Charge transfer with four strictly correlated electrons on 9 sites of a simple cubic lattice

A finite lattice model has four electrons, at most one per site. The sites are A (0,0,0), B (1,0,0), C (3,0,0), D (4,0,0), E (4,1,0), F (5,1,0), G (4,2,0), H (5,2,0), J (4,2,1). The softened Coulomb pair energy 240/(r + 1) is rounded to w = 120, 99, 88, 80, 74, 70, 63, 60, 58, 52, 51, 48, 47, 44, 43, 39, 38 at squared distances r² = 1, 2, 3, 4, 5, 6, 8, 9, 10, 13, 14, 16, 17, 20, 21, 26, 29. For 0 ≤ x ≤ 0.75 the mean occupations are ρ = A 0.55, B 0.55, C 0.35, D x, E 0.75 − x, F 0.5, G 0.3, H 0.55, J 0.45. A plan is a mixture of configurations (lists of occupied sites) with these means, and V(x) is the least mean repulsion of any plan.

The pair energies are
    B  C   D   E   F   G   H   J
A 120 60  48  47  39  44  38  43
B     80  60  58  47  52  44  51
C        120  99  74  74  63  70
D            120  99  80  74  74
E                120 120  99  99
F                     99 120  88
G                        120 120
H                             99

Lower bounds. For a potential u on the sites, let c be the least of repulsion minus summed u over the 126 configurations. Averaging over a plan gives V(x) ≥ c + Σ u_i ρ_i(x), a line of slope u_D − u_E. Each u below is optimal at the stated x, and a configuration that attains c is in brackets.
1. At x = 0, u = (0, 27, 27, 46, 106, 82, 77, 69, 44) has c = 406 − 202 = 204 (ABEH) and Σuρ = 225.65 − 60x, so V ≥ 429.65 − 60x.
2. At x = 0.75, u = (0, 28, 47, 66, 69, 57, 36, 40, 18) has c = 384 − 134 = 250 (ABDH) and Σuρ = 153 − 3x, so V ≥ 403 − 3x.
3. Lines 1 and 2 cross at x ≈ 0.47, where u = (0, 28, 28, 47, 91, 79, 58, 62, 40) has c = 406 − 181 = 225 (ABEH) and Σuρ = 202.45 − 44x, so V ≥ 427.45 − 44x.
4. Lines 1 and 3 cross at x ≈ 0.14, where u = (0, 27, 27, 46, 94, 82, 65, 69, 44) has c = 406 − 190 = 216 (ABEH) and Σuρ = 213.05 − 48x, so V ≥ 429.05 − 48x.
5. Lines 2 and 3 cross at x ≈ 0.60, where u = (0, 28, 28, 47, 69, 57, 36, 40, 18) has c = 384 − 115 = 269 (ABDH) and Σuρ = 146.35 − 22x, so V ≥ 415.35 − 22x.

Upper bounds. At both ends, and wherever the highest line changes, a plan attains it:
x = 0: 0.3 BEHJ + 0.25 ACFG + 0.1 ABEH + 0.1 ACEH + 0.1 BEFJ + 0.05 AEFG + 0.05 AEFJ + 0.05 BEFH costs 0.3·450 + 0.25·390 + 0.1·406 + 0.1·406 + 0.1·463 + 0.05·469 + 0.05·436 + 0.05·488 = 429.65.
Lines 1 and 4, x = 0.6/12 = 0.05: 0.3 BEHJ + 0.25 ACFG + 0.1 ABEH + 0.1 ACEH + 0.1 BEFJ + 0.05 ADFG + 0.05 AEFJ + 0.05 BEFH costs 0.3·450 + 0.25·390 + 0.1·406 + 0.1·406 + 0.1·463 + 0.05·409 + 0.05·436 + 0.05·488 = 426.65.
Lines 4 and 3, x = 1.6/4 = 0.4: 0.3 BDHJ + 0.2 ACFG + 0.15 BEFJ + 0.1 ABEH + 0.1 ACEH + 0.1 ADFG + 0.05 ACFH costs 0.3·402 + 0.2·390 + 0.15·463 + 0.1·406 + 0.1·406 + 0.1·409 + 0.05·394 = 409.85.
Lines 3 and 5, x = 12.1/22 = 0.55: 0.3 BDHJ + 0.2 ACFG + 0.1 ABEH + 0.1 ACEH + 0.1 ADFJ + 0.1 BDFG + 0.05 ACFH + 0.05 BDFJ costs 0.3·402 + 0.2·390 + 0.1·406 + 0.1·406 + 0.1·391 + 0.1·437 + 0.05·394 + 0.05·419 = 403.25.
Lines 5 and 2, x = 12.35/19 = 0.65: 0.3 BDHJ + 0.2 ACFG + 0.1 ABDH + 0.1 ACEH + 0.1 ADFJ + 0.1 BDFG + 0.05 ACFH + 0.05 BDFJ costs 0.3·402 + 0.2·390 + 0.1·384 + 0.1·406 + 0.1·391 + 0.1·437 + 0.05·394 + 0.05·419 = 401.05.
x = 0.75: 0.3 BDHJ + 0.2 ACFG + 0.1 ABDH + 0.1 ACDH + 0.1 ADFJ + 0.1 BDFG + 0.05 ACFH + 0.05 BDFJ costs 0.3·402 + 0.2·390 + 0.1·384 + 0.1·403 + 0.1·391 + 0.1·437 + 0.05·394 + 0.05·419 = 400.75.
Mixing neighbouring plans attains it in between, so V is exact throughout. Its greatest sag below its end-to-end chord is 5.21, and relative to that the largest gap was 101% with 2 lines and 20% with 3 or 4.

At a kink two potentials are optimal, so their difference stops a combination of counts n from fluctuating:
x | slope | in every optimal plan
0.05 | −60 → −48 | n(EG) = 1
0.4 | −48 → −44 | 8n(GH) + 5n(J) + 4n(EF) + n(A) = 13
0.55 | −44 → −22 | n(ABCD) = 2
0.65 | −22 → −3 | n(CD) = 1
For any bias b between −44 and −22, V(x) − bx is least at x = 0.55.